The first gap of a non-separable three-dimensional optical lattice, without searching the zone

An atom in the infinite continuum has H = −(∂x² + ∂y² + ∂z²) + V, of period 2π in each coordinate, with

V = −0.8 C₁ − 0.8 C₂ − C₃ + C₄ − C₅ − C₆
C₁ = cos x
C₂ = cos y
C₃ = cos z
C₄ = cos 2x
C₅ = cos x cos z
C₆ = cos 2y cos z

All quantities are dimensionless, and Eₙ(k) is the nth Bloch level. Bound Δ = min E₂(k) − max E₁(k).

Bounds are rounded outwards (lower ones down, upper ones up). Percentages and bounds on Δ come from the printed numbers.

First compare with separable potentials. For factors in [−1, 1], a product falls short of 1 by at most the sum of their shortfalls, and is at most the mean of their squares. Both bounds are exact at the origin:

−1 + cos x + cos z ≤ C₅ ≤ 1/2 + (1/4) cos 2x + (1/4) cos 2z
−1 + cos 2y + cos z ≤ C₆ ≤ 1/2 + (1/4) cos 4y + (1/4) cos 2z
V ≥ V₋ = −1 − 0.8 cos x + 0.75 cos 2x − 0.8 cos y − 0.25 cos 4y − cos z − 0.5 cos 2z
V ≤ V₊ = 2 − 1.8 cos x + cos 2x − 0.8 cos y − cos 2y − 3 cos z

Their bands are sums of one-dimensional bands, whose edges are periodic or antiperiodic levels. Leaving out the constants:

axis | V₋: band 1 starts above | V₋: band 2 starts above | V₊: band 1 ends below
x | −0.239 | 0.327 | −0.726
y | −0.264 | 0.552 | −0.506
z | −0.501 | 0.689 | −1.840

So E₁ ≤ 2 − 0.726 − 0.506 − 1.84 = −1.072 and, exciting along x, E₂ ≥ −1 + 0.327 − 0.264 − 0.501 = −1.438. These bounds overlap, so they don't decide whether there is a gap.

Next put walls at x, y, z = ±π. Every Bloch state is allowed by free (Neumann) walls, and every state within hard (Dirichlet) walls obeys any Bloch condition. So at all k, E₂ is at least the second free level N₂, and E₁ at most the first hard level D₁. The box's states separate by parity. Term by term V ≥ −(0.8×1 + 0.8×1 + 1×1 + 1×1 + 1×1 + 1×1) = −5.6, and subdividing the cell proves V ≥ v = −4.21.

The factor cosⁿ(x/2) vanishes on the walls, and has ⟨−∂x²⟩ = n²/(8n − 4) and ⟨cos hx⟩ = n!²/[(n − h)!(n + h)!]. The product with n = 2, 3 and 3 has kinetic energy 1/3 + 9/20 + 9/20, and ⟨C₁⟩ = 2/3, ⟨C₂⟩ = 3/4, ⟨C₃⟩ = 3/4, ⟨C₄⟩ = 1/6, ⟨C₅⟩ = 1/2 and ⟨C₆⟩ = 9/40. So D₁ ≤ −1.208.

N₂ is the least of the second all-even free level and the other parities' lowest ones.

In large bases of sines and cosines, Ritz's method and a Schur complement, with V ≥ −4.21 on the omitted functions, give:

walls | first function | its energy | lowest level | second level
free | 1 | 0 | [−1.377, −1.376] | [0.002, 0.003]
free | sin(z/2) | 0.75 | [0.044, 0.045] | –
free | sin(y/2) | 0.65 | [−0.332, −0.331] | –
free | sin(x/2) | 0.65 | [−0.58260, −0.58259] | –
free | sin(y/2) sin(z/2) | 1.4 | [0.835, 0.836] | –
free | sin(x/2) sin(z/2) | 1.15 | [0.509, 0.510] | –
free | sin(x/2) sin(y/2) | 1.3 | [0.437, 0.438] | –
free | sin(x/2) sin(y/2) sin(z/2) | 1.8 | [1.244, 1.245] | –
hard | cos(x/2) cos(y/2) cos(z/2) | −0.8 | [−1.31699, −1.31698] | –

So N₂ ≥ −0.58260, from the sin(x/2) level, D₁ ≤ −1.31698, and Δ ≥ 0.73438. Conversely, E₂ ≤ −0.58259 at k = (1/2, 0, 0) and E₁ ≥ −1.31699 at (1/2, 1/2, 1/2), so Δ ≤ 0.73440. Reflected in the walls, a box's states are Bloch states, and here the walls lose nothing within the precision. Smaller bases, with at least one function for each level, fall short of that upper bound on Δ as follows.

kinetic energy up to | free functions | N₂ ≥ | D₁ ≤ | Δ ≥ | relative shortfall | time
1 | 11 | −3.21 | −0.79 | −2.42 | 430% | 0.2 s
2.5 | 35 | −1.82 | −0.79 | −1.03 | 240% | 0.4 s
5 | 78 | −0.73 | −1.23 | 0.50 | 32% | 0.1 s
10 | 184 | −0.589 | −1.312 | 0.723 | 1.6% | 0.2 s
20 | 471 | −0.58262 | −1.31687 | 0.73425 | 0.020% | 0.3 s
40 | 1250 | −0.58260 | −1.31698 | 0.73438 | 0.0027% | 1.1 s

Moving one pair of walls to 0 and 2π gives N₂ ≥ −1.352 and D₁ ≤ −0.533 for x; N₂ ≥ −1.351 and D₁ ≤ −0.288 for y; N₂ ≥ −1.367 and D₁ ≤ 0.168 for z. Each of these fails to separate the bands.